A particle in a wavy disc with the harmonics 1, 3 and 5

A hard wall follows (1.25ρ cos t, ρ sin t), with ρ = 1 + 0.15 cos t + 0.05 cos 3t − 0.05 cos 5t. Bound the lowest eigenvalue λ of the continuum −∇² inside.

Bounds, including those on the sums u and v, are rounded outwards (lower ones down, upper ones up). Percentages come from the printed bounds.

The area is 1.2671875π, so Faber–Krahn gives λ ≥ 4.563. In polar coordinates, these two sums solve −∇²ψ = k²ψ exactly, for k = 2.15 and 2.23:

u = J₀(2.15r) + 0.3 J₁(2.15r) cos θ + 0.36 J₂(2.15r) cos 2θ + 0.52 J₃(2.15r) cos 3θ + 0.08 J₄(2.15r) cos 4θ − 3.1 J₅(2.15r) cos 5θ
v = J₀(2.23r) + 0.31 J₁(2.23r) cos θ + 0.29 J₂(2.23r) cos 2θ + 0.57 J₃(2.23r) cos 3θ + 0.06 J₄(2.23r) cos 4θ − 2.3 J₅(2.23r) cos 5θ

Along the part of the wall that symmetry doesn't repeat, with each term rounded to four decimals and left out if that gives zero:

t | r, θ | u on the wall | v on the wall
0° | 1.438, 0.0° | −0.2892 + 0.0914 + 0.1751 + 0.1689 + 0.0115 − 0.1511 = 0.0066 | −0.3217 + 0.0803 + 0.1402 + 0.1961 + 0.0096 − 0.1303 = −0.0258
15° | 1.441, 12.1° | −0.2918 + 0.0884 + 0.1597 + 0.1367 + 0.0077 − 0.0752 = 0.0255 | −0.3239 + 0.0775 + 0.1277 + 0.1587 + 0.0064 − 0.0649 = −0.0185
30° | 1.399, 24.8° | −0.2627 + 0.0916 + 0.1135 + 0.0435 − 0.0017 + 0.0753 = 0.0595 | −0.2979 + 0.0825 + 0.0914 + 0.0506 − 0.0014 + 0.0651 = −0.0097
45° | 1.252, 38.7° | −0.1388 + 0.1040 + 0.0370 − 0.0575 − 0.0068 + 0.0815 = 0.0194 | −0.1817 + 0.0998 + 0.0304 − 0.0677 − 0.0057 + 0.0709 = −0.0540
60° | 1.068, 54.2° | 0.0576 + 0.0949 − 0.0469 − 0.0889 − 0.0035 − 0.0007 = 0.0125 | 0.0121 + 0.0951 − 0.0391 − 0.1059 − 0.0030 − 0.0006 = −0.0414
75° | 0.973, 71.5° | 0.1712 + 0.0542 − 0.1072 − 0.0617 + 0.0009 − 0.0269 = 0.0305 | 0.1272 + 0.0551 − 0.0901 − 0.0738 + 0.0007 − 0.0236 = −0.0045
90° | 1.000, 90.0° | 0.1383 − 0.1386 + 0.0035 = 0.0032 | 0.0937 − 0.1163 + 0.0030 = −0.0196
105° | 1.064, 108.5° | 0.0619 − 0.0516 − 0.1183 + 0.0763 + 0.0012 + 0.0405 = 0.0100 | 0.0164 − 0.0518 − 0.0988 + 0.0908 + 0.0010 + 0.0355 = −0.0069
120° | 1.068, 125.8° | 0.0576 − 0.0949 − 0.0469 + 0.0889 − 0.0035 + 0.0007 = 0.0019 | 0.0121 − 0.0951 − 0.0391 + 0.1059 − 0.0030 + 0.0006 = −0.0186
135° | 1.012, 141.3° | 0.1240 − 0.1310 + 0.0308 + 0.0360 − 0.0033 − 0.0313 = 0.0252 | 0.0792 − 0.1325 + 0.0258 + 0.0430 − 0.0028 − 0.0275 = −0.0148
150° | 0.986, 155.2° | 0.1555 − 0.1542 + 0.0884 − 0.0208 − 0.0005 − 0.0160 = 0.0524 | 0.1112 − 0.1565 + 0.0742 − 0.0249 − 0.0005 − 0.0140 = −0.0105
165° | 1.028, 167.9° | 0.1044 − 0.1626 + 0.1304 − 0.0688 + 0.0026 + 0.0171 = 0.0231 | 0.0593 − 0.1640 + 0.1092 − 0.0821 + 0.0022 + 0.0150 = −0.0604
180° | 1.063, 180.0° | 0.0640 − 0.1628 + 0.1480 − 0.0921 + 0.0043 + 0.0403 = 0.0017 | 0.0185 − 0.1632 + 0.1235 − 0.1097 + 0.0037 + 0.0353 = −0.0919

A fine grid with a bound on the second derivative proves u ≥ 0.0012 and v ≤ −0.0043 on the whole wall. As v(0) = 1, a nodal domain of v lies inside, so λ ≤ 2.23² = 4.9729. If u were negative somewhere inside, that nodal domain would have the level 2.15², and so by Faber–Krahn an area of at least 1.251π. For r ≤ 0.15, |Jₘ(x)| ≤ (x/2)ᵐ/m! gives u ≥ J₀(0.3225) − 0.054 > 0. The remaining area 1.2446875π is too small. So u is positive, and by Barta λ ≥ 2.15² = 4.6225. Linear programs for the coefficients, which must leave a margin for the gaps in the grid, give:

highest order | lower | upper | gap/upper | time
0 | 2.78 | 6.15 | 55% | 0.1 s
1 | 3.59 | 6.11 | 41% | 0.2 s
2 | 4.00 | 5.51 | 27% | 0.3 s
4 | 4.35 | 5.16 | 16% | 0.4 s
7 | 4.69 | 4.88 | 3.9% | 0.6 s
11 | 4.760 | 4.804 | 0.92% | 0.8 s
17 | 4.775 | 4.790 | 0.31% | 1.1 s

The best lower bound, 4.775, beats Faber–Krahn by 4.6%.